Temple and Schur bounds for Cr₂Ni as a triangle

Sites 1, 2 are Cr³⁺ (s = 3/2); site 3 is Ni²⁺ (s = 1). H = Σ J Sᵢ·Sⱼ over 3 bonds (model values, cm⁻¹):
J = 24 on 1–3
J = 20 on 2–3
J = 9 on 1–2
Bound E(S), the lowest energy of total spin S, and find the ground state's spin.

Bounds are rounded outwards (lower ones down, upper ones up), and the terms of Schur's sum are rounded up. Errors and differences come from the printed numbers.

With S(…) summing spins, H is H₀ = 9 S₁·S₂ + 20 S(1,2)·S₃ plus V = 4 S₁·S₃. If S(1,2) has spin a, H₀ has Kambe's levels ε = −5.5 a(a+1) + 10 S(S+1) − 53.75. Also 4 S₁·S₃ ≥ −4×1×(3/2 + 1) = −10.

By Weyl, a sector's nth level is at least its nth ε − 10; ρ is this bound for n = 2. Its first Kambe state has ⟨H⟩ = η ≥ E, where each bond of V adds J × projection factors × the dot product of the groups it joins. V's squared elements w to other states follow from 6j symbols, and only nonzero ones are listed. Temple gives E ≥ η − Σw/(ρ − η) if η < ρ. The Schur complement gives E ≥ L if L < ρ and Σ w/(ε − 10 − L) ≤ η − L.

S = 1, 3 multiplets: a = 2 at ε = −66.75, 1 at −44.75, 0 at −33.75.
  η = −66.75 + 4×(1/2)×(−3) = −72.75, and ρ = −54.75.
  To a = 1 at −44.75: w = 4²×1 = 16
  Temple: E ≥ −72.75 − 16/18 ≥ −73.639.
  Schur: L = −73.599 works, as 16/18.849 ≤ 0.8489 ≤ 0.849.

S = 0, 1 multiplet: a = 1 at ε = −64.75.
  η = −64.75 + 4×(1/2)×(−2) = −68.75, which is E.

S = 2, 3 multiplets: a = 3 at ε = −59.75, 2 at −26.75, 1 at −4.75.
  η = −59.75 + 4×(1/2)×(−4) = −67.75, and ρ = −36.75.
  To a = 2 at −26.75: w = 4²×7/10 = 11.2
  Temple: E ≥ −67.75 − 11.2/31 ≥ −68.112.
  Schur: L = −68.108 works, as 11.2/31.358 ≤ 0.3572 ≤ 0.358.

Diagonalization certifies −73.3747 ≤ E(1) ≤ −73.3746. Errors from that upper end, relative to η − E ≈ −72.75 + 73.3746 = 0.6246, with Schur and Ritz keeping the lowest Kambe states exactly:
  Weyl: ≥ −76.75 (540%)
  Temple: ≥ −73.639 (42%)
  1 state: ≥ −73.599 (36%), ≤ −72.75 (100%)
  2 states: ≥ −73.3829 (1.3%), ≤ −73.351 (3.8%)
Second-order perturbation theory, −72.75 − 16/22 ≈ −73.477, is too low by 16% of η − E.

For other spins Weyl gives E(3) ≥ −9.75 from a = 3, E(4) ≥ 70.25 from a = 3. So S = 1 is lowest, by between −68.75 + 73.3746 = 4.6246 and −68.75 + 73.3747 = 4.6247 cm⁻¹.